Charge transfer with three strictly correlated electrons on 6 sites of a triangular lattice

A finite lattice model has three electrons, at most one per site. Along two unit vectors at 60°, the sites are A (1,0), B (2,0), C (0,1), D (1,1), E (2,1), F (1,2):

   A B
  C D E
     F

The Coulomb pair energy 60/r is rounded to w = 60, 35, 30 at squared distances r² = 1, 3, 4. For 0 ≤ x ≤ 0.7 the mean occupations are ρ = A 0.5, B 0.7 − x, C 0.2 + x, D 1 − x, E 0.3 + x, F 0.3. A plan is a mixture of configurations (lists of occupied sites) with these means, and V(x) is the least mean repulsion of any plan.

The pair energies are
   B  C  D  E  F
A 60 60 60 35 30
B    35 60 60 35
C       60 30 35
D          60 60
E             60

Lower bounds. For a potential u on the sites, let c be the least of repulsion minus summed u over the 20 configurations. Averaging over a plan gives V(x) ≥ c + Σ u_i ρ_i(x), a line of slope u_C + u_E − u_B − u_D. Each u below is optimal at the stated x, and a configuration that attains c is in brackets.
1. At x = 0, u = (25, 30, 0, 55, 5, 0) has c = 180 − 110 = 70 (ABD) and Σuρ = 90 − 80x, so V ≥ 160 − 80x.
2. At x = 0.7, u = (0, 0, 0, 25, 20, 0) has c = 125 − 20 = 105 (ACE) and Σuρ = 31 − 5x, so V ≥ 136 − 5x.
3. Lines 1 and 2 cross at x = 0.32, where u = (25, 10, 20, 50, 5, 0) has c = 125 − 50 = 75 (ACE) and Σuρ = 75 − 35x, so V ≥ 150 − 35x.
4. Lines 1 and 3 cross at x ≈ 0.22, where u = (5, 10, 0, 50, 5, 0) has c = 155 − 60 = 95 (ADE) and Σuρ = 61 − 55x, so V ≥ 156 − 55x.
5. Lines 2 and 3 cross at x ≈ 0.47, where u = (5, 0, 0, 30, 15, 0) has c = 125 − 20 = 105 (ACE) and Σuρ = 37 − 15x, so V ≥ 142 − 15x.
6. Lines 1 and 4 cross at x = 0.16, where u = (20, 25, 0, 50, 5, 0) has c = 125 − 45 = 80 (ABF) and Σuρ = 79 − 70x, so V ≥ 159 − 70x.

Upper bounds. At both ends, and wherever the highest line changes, a plan attains it:
x = 0: 0.3 ADE + 0.3 BDF + 0.2 ABD + 0.2 BCD costs 0.3·155 + 0.3·155 + 0.2·180 + 0.2·155 = 160.
Lines 1 and 6, x = 1/10 = 0.1: 0.4 ADE + 0.3 BCD + 0.2 BDF + 0.1 ABF costs 0.4·155 + 0.3·155 + 0.2·155 + 0.1·125 = 152.
Lines 6 and 4, x = 3/15 = 0.2: 0.5 ADE + 0.2 BCD + 0.2 BCF + 0.1 BDF costs 0.5·155 + 0.2·155 + 0.2·105 + 0.1·155 = 145.
Lines 4 and 3, x = 6/20 = 0.3: 0.5 ADE + 0.3 BCF + 0.1 BCD + 0.1 CDE costs 0.5·155 + 0.3·105 + 0.1·155 + 0.1·150 = 139.5.
Lines 3 and 5, x = 8/20 = 0.4: 0.4 ADE + 0.3 BCF + 0.2 CDE + 0.1 ACE costs 0.4·155 + 0.3·105 + 0.2·150 + 0.1·125 = 136.
Lines 5 and 2, x = 6/10 = 0.6: 0.4 CDE + 0.3 ACE + 0.2 AEF + 0.1 BCF costs 0.4·150 + 0.3·125 + 0.2·125 + 0.1·105 = 133.
x = 0.7: 0.4 ACE + 0.3 CDE + 0.2 CEF + 0.1 AEF costs 0.4·125 + 0.3·150 + 0.2·125 + 0.1·125 = 132.5.
Mixing neighbouring plans attains it in between, so V is exact throughout. Its greatest sag below its end-to-end chord is 8.71, and relative to that the largest gap was 51% with 2 lines, 18% with 3, 15% with 4 and 6.9% with 5.

At a kink two potentials are optimal, so their difference stops a combination of counts n from fluctuating:
x | slope | in every optimal plan
0.1 | −80 → −70 | n(CEF) = 1
0.2 | −70 → −55 | n(AB) = 1
0.3 | −55 → −35 | n(AC) = 1
0.4 | −35 → −15 | 3n(E) + 2n(F) + n(B) = 3, and also n(EF) = 1
0.6 | −15 → −5 | n(E) − n(AD) = 0
For any bias b between −55 and −35, V(x) − bx is least at x = 0.3.